A two-dimensional donor in a disc with a magnetic field, a flux line and a Robin wall: Temple and Lehmann bounds

In effective atomic units, H = ½(−i∇ + A)² − 2/r acts in the 2D continuum region r < 1, with ∂ψ/∂r = ½ψ at r = 1. The vector potential A_φ = r + 0.25/r describes a uniform field B = 2 and a line of 0.25 flux quanta at the centre. States go as e^(imφ). The wave function is regular at r = 0. Enclose E, the second level with m = 0. Levels are counted within that sector.

Bounds, including intermediate ones, are rounded outwards (lower ones down, upper ones up). Gaps and percentages come from the printed numbers.

If E < ρ ≤ E₃, the third level, then (H − E)(H − ρ) ≥ 0. That gives Temple's E ≥ ⟨H⟩ − variance/(ρ − ⟨H⟩) whenever ⟨H⟩ < ρ. Here ½(m/r + A_φ)² = 0.03125/r² + 0.25 + ½r², so the kinetic energy has angular momentum 1/4. A polynomial with two nodes whose local energy Hψ/ψ is proved to exceed 19.5 shows that E₃ does too. Rounding down, take ρ = 19.

Put r = x and write the radial function as r^(1/4) f(x). On 0 < x < 1,
  Hf = [−2x f″ − 3f′ − (8 − x − 2x³)f]/(4x).
The measure is x^(3/2) dx, and f needs f′(1) = (1/4)f(1). The first three basis functions are
  f₁ = 3 + x,  Hf₁ = −(27/4)/x − 5/4 + (1/4)x + (3/2)x² + ½x³
  f₂ = 7x − 3x²,  Hf₂ = −(21/4)/x − 13/2 + (31/4)x − (3/4)x² + (7/2)x³ − (3/2)x⁴
  f₃ = 11x² − 7x³,  Hf₃ = −55/2 + (59/4)x + (67/4)x² − (7/4)x³ + (11/2)x⁴ − (7/2)x⁵
i, j | ⟨fᵢ, fⱼ⟩ | ⟨fᵢ, Hfⱼ⟩ | ⟨Hfᵢ, Hfⱼ⟩
1, 1 | 1744/315 | −728149/45045 | 575177657/6126120
1, 2 | 496/99 | −584377/45045 | ≈78.7456485
2, 2 | 5968/1287 | −222031/21879 | ≈66.7113779
1, 3 | 1904/429 | −1606289/153153 | 411840565/7759752
2, 3 | 272/65 | −3304745/415701 | ≈47.1913441
3, 3 | 12752/3315 | −1072091/188955 | ≈47.0472982

The 2×2 secular equation ε² + 2.00948ε − 7.44106 ≈ 0 has roots −3.9117 and 1.9023 (rounded up), so E ≤ 1.9023. Lehmann's vector, which maximizes the Temple bound, is near
  f = 16f₁ − 19f₂ = 48 − 117x + 57x²,
  Hf = −(33/4)/x + 207/2 − (573/4)x + (153/4)x² − (117/2)x³ + (57/2)x⁴,
with ⟨H⟩ ≈ 1.9021 and variance 1.715. Subtracting 1.715/17.10 ≈ 0.1003 gives E ≥ 1.801.
The 3×3 secular equation ε³ − 18.5999ε² − 51.9354ε + 152.115 ≈ 0 has roots −3.9879, 1.8383 and 20.750 (rounded up), so E ≤ 1.8383. Lehmann's vector is near
  f = 24f₁ − 31f₂ + 3f₃ = 72 − 193x + 126x² − 21x³,
  Hf = (3/4)/x + 89 − 190x + (219/2)x² − (407/4)x³ + 63x⁴ − (21/2)x⁵,
with ⟨H⟩ ≈ 1.84474 and variance 0.1554. Subtracting 0.1554/17.16 ≈ 0.00906 gives E ≥ 1.83568.

More polynomials close the gap, which is given relative to Δ = E₃ − E ≈ 17.7:
functions | Ritz upper | Temple with Ritz's vector | Lehmann lower | gap/Δ | seconds
2 | 1.903 | 1.800 | 1.803 | 0.0056 | 0.002
3 | 1.8383 | 1.8264 | 1.8359 | 1.4e-4 | 0.005
4 | 1.837128 | 1.836643 | 1.837060 | 3.8e-6 | 0.004
5 | 1.8370919 | 1.8370834 | 1.8370898 | 1.2e-7 | 0.006
7 | 1.83709167470 | 1.83709167422 | 1.83709167459 | 6.2e-12 | 0.01

At ρ = 19, raising the lower bound from 1.8359 to 1.83709167459 closes 50% of the 3-function gap.

Local-energy bounds on the same level with ∂ψ/∂r = −σψ at r = 1:
σ | lower | upper
0 | 2.540 | 2.541
1 | 3.789 | 3.790
10 | 8.197 | 8.198
∞ (ψ = 0) | 10.497 | 10.498